Delsarte–Yudin and Cohn–Woo three-point bounds for 47 particles on the sphere S³ with the Coulomb repulsion 1/r

N = 47 classical particles lie on the unit sphere in ℝ⁴, and r is the chord between two. The energy E sums 1/r over all 1081 pairs, and E₀ is its minimum.

Bounds are rounded outwards (lower ones down, upper ones up). The percentages that pairs and triples leave or close come from the printed bounds, and shares of the slack are rounded so that they add up.

With t = x·y = 1 − r²/2, a pair has f(t) = 1/(2 − 2t)^(1/2). The zonal polynomials of S³ are P₁ = t, P₂ = (4t² − 1)/3, P₃ = 2t³ − t, P₄ = (16t⁴ − 12t² + 1)/5, P₅ = (16t⁵ − 16t³ + 3t)/3, P₆ = (64t⁶ − 80t⁴ + 24t² − 1)/7, P₇ = 16t⁷ − 24t⁵ + 10t³ − t, … By the addition theorem, each structure factor S_k = 1 + (2/47) Σ_pairs P_k(t) is a sum of squares. For h = Σ c_k P_k,
E = 1104.5 c₀ − 23.5 h(1) + Σ_pairs (f − h) + 23.5 Σ_(k≥1) c_k S_k,
so E₀ ≥ 1104.5 c₀ − 23.5 h(1) if h ≤ f and c₁, c₂, … ≥ 0.

Where should h touch f? The uniform moments are ⟨t^j⟩ = 0, 1/4, 0, 1/8, 0, 5/64, 0, 7/128, … If S₁ to S_m vanished, a particle's 46 partners would have Σ t^j = 47⟨t^j⟩ − 1 = −1, 43/4, −1, 39/8, −1, 171/64, −1, 201/128, … up to j = m. Rule m, the Gauss or Radau quadrature for these sums, puts w partners at each root t of a polynomial. As f's derivatives are nonnegative, its Hermite interpolant there is an h ≤ f. Each has c_k ≥ 0, and proves E₀ ≥ 23.5 Σ w f. The last column is the rule's own 1 + Σ w P_(m+1)(t), which no real configuration can make negative. All entries are calculated from the unrounded t and w.
m | polynomial | t (w) | f(t) | lower bound | S_(m+1)
1 | 46t + 1 | −0.022 (46) | 0.6995 | 756.2 | −14
2 | (t + 1)(60t − 13) | −1 (9.01), 0.217 (36.99) | 0.5000, 0.7989 | 800.3 | −15
3 | 56t² + 4t − 13 | −0.519 (22.33), 0.447 (23.67) | 0.5738, 0.9512 | 830.1 | −7.4
4 | (t + 1)(78t² − 18t − 13) | −1 (3.11), −0.309 (24.78), 0.540 (18.1) | 0.5000, 0.6181, 1.042 | 839.90 | −7.2
5 | 66t³ + 12t² − 29t − 2 | −0.728 (10.59), −0.068 (22.06), 0.614 (13.36) | 0.5379, 0.6843, 1.138 | 845.79 | −3.5
6 | (t + 1)(432t³ − 42t² − 162t + 7) | −1 (1.31), −0.588 (13.49), 0.043 (19.69), 0.642 (11.51) | 0.5000, 0.5612, 0.7228, 1.182 | 847.441 | −1.9
7 | 272t⁴ + 160t³ − 144t² − 60t + 7 | −0.866 (4.03), −0.471 (13.36), 0.097 (17.77), 0.651 (10.84) | 0.5177, 0.5831, 0.7441, 1.198 | 847.840 | 2.5
At m = 8, the rule has a root outside (−1, 1). Rule 7 has S₉ = 5.7, S₁₀ = −1.1, S₁₁ = −1.8, S₁₂ = 1.8, S₁₃ = 0.66. Imposing S_k ≥ 0 up to k = 24 gives 847.936.

For an explicit h of degree 7, round the nodes to −0.85, −0.85, −0.45, −0.45, 0.1, 0.1, 0.65, 0.65 (doubled where h is tangent). Calculated unrounded and shown to 6 decimals, f's divided differences are
order 0: 0.519875, 0.519875, 0.58722, 0.58722, 0.745356, 0.745356, 1.195229, 1.195229
order 1: 0.140507, 0.168362, 0.20249, 0.28752, 0.414087, 0.81795, 1.707469
order 2: 0.069639, 0.085318, 0.1546, 0.230122, 0.734297, 1.617308
order 3: 0.039198, 0.072928, 0.137313, 0.458341, 1.605473
order 4: 0.035505, 0.067774, 0.291844, 1.042847
order 5: 0.033967, 0.14938, 0.68273
order 6: 0.076942, 0.355567
order 7: 0.18575
h = 0.519875 + 0.140507(t + 0.85) + 0.069639(t + 0.85)² + 0.039198(t + 0.85)²(t + 0.45) + 0.035505(t + 0.85)²(t + 0.45)² + 0.033967(t + 0.85)²(t + 0.45)²(t − 0.1) + 0.076942(t + 0.85)²(t + 0.45)²(t − 0.1)² + 0.18575(t + 0.85)²(t + 0.45)²(t − 0.1)²(t − 0.65)
= 0.706998 + 0.355219t + 0.264161t² + 0.17767t³ + 0.133595t⁴ + 0.290141t⁵ + 0.402005t⁶ + 0.18575t⁷
= 0.821144 + 0.575357 P₁ + 0.442864 P₂ + 0.315172 P₃ + 0.198781 P₄ + 0.106644 P₅ + 0.043969 P₆ + 0.011609 P₇.
Here f − h = (t + 0.85)²(t + 0.45)²(t − 0.1)²(t − 0.65)² f⁽⁸⁾(ξ)/40320 ≥ 0, h(1) = 2.51554 and E₀ ≥ 847.83.

Could real particles follow rule 7? Call its shells A, B, C, D. The polynomials ℓ_a = Σ ℓ_ak P_k that are 1 on shell a and 0 on the others are 0.0687 − 0.3655 P₁ + 0.3608 P₂ − 0.8666 P₃, 0.334 − 0.3367 P₁ + 0.3502 P₂ + 1.987 P₃, 0.3108 − 0.1221 P₁ − 1.696 P₂ − 1.6501 P₃, 0.2865 + 0.8243 P₁ + 0.985 P₂ + 0.5298 P₃. Sums of their products would be uniform averages, so a pair in shell c, at t, would carry 47 Σ ℓ_ak ℓ_bk P_k(t)/n_k − ℓ_a(1)δ_bc − ℓ_b(1)δ_ac triangles with the other sides a and b, where n_k = 1, 4, 9, 16 counts harmonics. The table uses the unrounded t and ℓ, and takes each triangle on one of its sides.
ab on c | Gram determinant | count
AA on A | −2.547 | −0.032
AB on A | −1.426 | 0.118
AC on A | −0.363 | −0.236
AD on A | 0.053 | 3.184
BB on A | −0.577 | −0.496
BC on A | 0.098 | 6.557
BD on A | 0.135 | 7.183
CC on A | 0.215 | 10.937
CD on A | −0.293 | 0.508
DD on A | −1.333 | −0.036
BB on B | 0.127 | 2.962
BC on B | 0.59 | 5.402
BD on B | 0.421 | 4.148
CC on B | 0.751 | 5.986
CD on B | 0.285 | 4.399
DD on B | −0.47 | 0.123
CC on C | 0.974 | 5.293
CD on C | 0.569 | 4.488
DD on C | 0.224 | 2.927
DD on D | 0.28 | 4.903
The count is negative for AA on A, AC on A, BB on A and DD on A. The count is positive, although a negative determinant forbids the triangle, for AB on A, CD on A and DD on B.

For three distinct particles x, y, z let u = x·y, v = x·z, p = y·z − uv and q = (1 − u²)(1 − v²). The zonal polynomials of the azimuths about x become Q₀ = 1, Q₁ = p, Q₂ = (3p² − q)/2, Q₃ = (5p³ − 3pq)/2, Q₄ = (35p⁴ − 30p²q + 3q²)/8, Q₅ = (63p⁵ − 70p³q + 15pq²)/8, … Averaged over triples, M_k[i, j] = 45⟨u^i v^j Q_k⟩ + ⟨u^(i+j) (1 − u²)^k⟩ is positive semidefinite, by the same addition theorem, and the Gram determinant requires q ≥ p². A semidefinite program adds this up to total degree D, and interval arithmetic verifies its bound.
D | moments | nearest shells t (w) with w > 0.06, uncertified | lower bound | seconds
14 | 146 | …, −0.51 (8.4), −0.12 (7.7), 0.16 (13), 0.65 (9.9), 0.66 (0.6) | no gain | 3.5
16 | 203 | …, −0.13 (6.8), 0.14 (12.9), 0.33 (0.8), 0.65 (9.5), 0.69 (1) | 847.970 | 8.3

The best of 1000 numerical descents has, numerically, 11 kinds of site, with t from −1 to 0.743. Its verified energy gives 847.970 ≤ E₀ ≤ 848.378. Random positions average 917.58, so the correlation energy (the amount that the upper bound saves) is 69.20. Pairs alone leave 0.64% of the correlation energy. Triples close 0% of that at D = 14 and 7.7% at D = 16, leaving 0.59%.

At D = 16 the gain over pairs (uncertified) falls to 94% without M₀, 28% without M₁, 38% without M₂, 48% without M₃ and 93% without M₅. It stays above 95% without any one of q ≥ p² and M₄. These tests don't cover the other constraints. S₁ to S₁₀ are 0, 0, 0, 0, 0, 0.0021, 0.00011, 3.4, 3.4, 0 in the relaxed optimum (where 0 means under 10⁻⁴) and 4.3×10⁻⁸, 0.00021, 0.00031, 0.011, 0.0026, 0.012, 0.15, 4.1, 1.3, 0.77 in the trial. On the trial, the certificate's slack comes from penalized triangles (62%), the S_k (12%), M₂ (9%) and smaller terms (17%). No pair's slack can exceed the gap, so interval bounds on it show that a ground state has every r ≥ 0.3.